Comparing four minima of two electrons on charges 1/2, 1/3, 1/3, 1/3 and 1/3

Two electrons move in the continuum around fixed charges 1/2, 1/3, 1/3, 1/3 and 1/3. In atomic units Ĥ has their kinetic energy and all Coulomb energies, including C/R among the centres. E(R) is the lowest level of the symmetry named:
(a) X(1) and X(2) are the poles of a trigonal bipyramid with every edge R, and X(3), X(4) and X(5) go round its equator, with charges (1/2, 1/3, 1/3, 1/3, 1/3): ¹A₁ of C3v
(b) X(2), X(3), X(4) and X(5) go round a square, at a distance R from X(1) at its centre, with charges (1/2, 1/3, 1/3, 1/3, 1/3): ¹A₁g of D4h
(c) X(2), X(3), X(4) and X(5) form a regular tetrahedron, at a distance R from X(1) at its centre, with charges (1/2, 1/3, 1/3, 1/3, 1/3): ¹A₁ of Td
(d) X(2), X(3), X(4) and X(5) form a regular tetrahedron, at a distance R from X(1) at its centre, with charges (1/3, 1/2, 1/3, 1/3, 1/3): ¹A₁ of C3v
How do their minima over R compare?

Bounds are rounded outwards (lower ones down, upper ones up). Differences between minima and their percentages come from the printed bounds.

At sizes chosen from an uncertified scan of each curve, correlated Gaussians give upper bounds. Lower bounds come from Bazley's projection of the repulsion, or from Temple's inequality weighted by the inverse kinetic energy, with Bazley's bound on the next level of the same symmetry. Near each minimum:

curve | C | enclosures of E at sizes R
(a) | 6·(1/9)/1 + 3·(1/6)/1 + (1/6)/1.633 ≈ 1.269 | [−0.4552915, −0.4552669] at 2.005, [−0.4553407, −0.4553122] at 2.03, [−0.4552879, −0.4552554] at 2.065
(b) | 4·(1/6)/1 + 4·(1/9)/1.414 + 2·(1/9)/2 ≈ 1.092 | [−0.44820159, −0.44819884] at 1.805, [−0.44820764, −0.44820432] at 1.81, [−0.44820066, −0.44819768] at 1.827
(c) | 4·(1/6)/1 + 6·(1/9)/1.633 ≈ 1.075 | [−0.4509109, −0.4508960] at 1.755, [−0.4509388, −0.4509245] at 1.77, [−0.4509143, −0.4508999] at 1.795
(d) | 3·(1/9)/1 + (1/6)/1 + 3·(1/9)/1.633 + 3·(1/6)/1.633 ≈ 1.010 | [−0.4437879, −0.4437663] at 1.628, [−0.4438375, −0.4438127] at 1.65, [−0.4437909, −0.4437677] at 1.675

Scaling lengths by R turns R²Ĥ into a kinetic energy plus R times a fixed potential, so R²E is concave and lies above its chords. The chords through those sizes bound the minimum, and chords through further ones, which are not listed, show that E is higher in the rest of the range given. Where that range is open at one end or both, bounds without the electrons' repulsion cover what remains.

curve | sizes solved | range | R at the minimum | minimum | above (a)
(a) | 10 | all R | 2.005 to 2.065 | [−0.455353, −0.4553122] | —
(b) | 13 | all R | 1.805 to 1.827 | [−0.4482143, −0.44820432] | [0.0070979, 0.00714868] (±0.36%)
(c) | 11 | all R | 1.755 to 1.795 | [−0.450951, −0.4509245] | [0.0043612, 0.0044285] (±0.77%)
(d) | 11 | all R | 1.628 to 1.675 | [−0.443845, −0.4438127] | [0.0114672, 0.0115403] (±0.32%)

The minima are ordered (a) < (c) < (b) < (d). At R = 2.03, (a) is at least 0.0043612 below each of the others anywhere in its range. Nothing is proved about other shapes.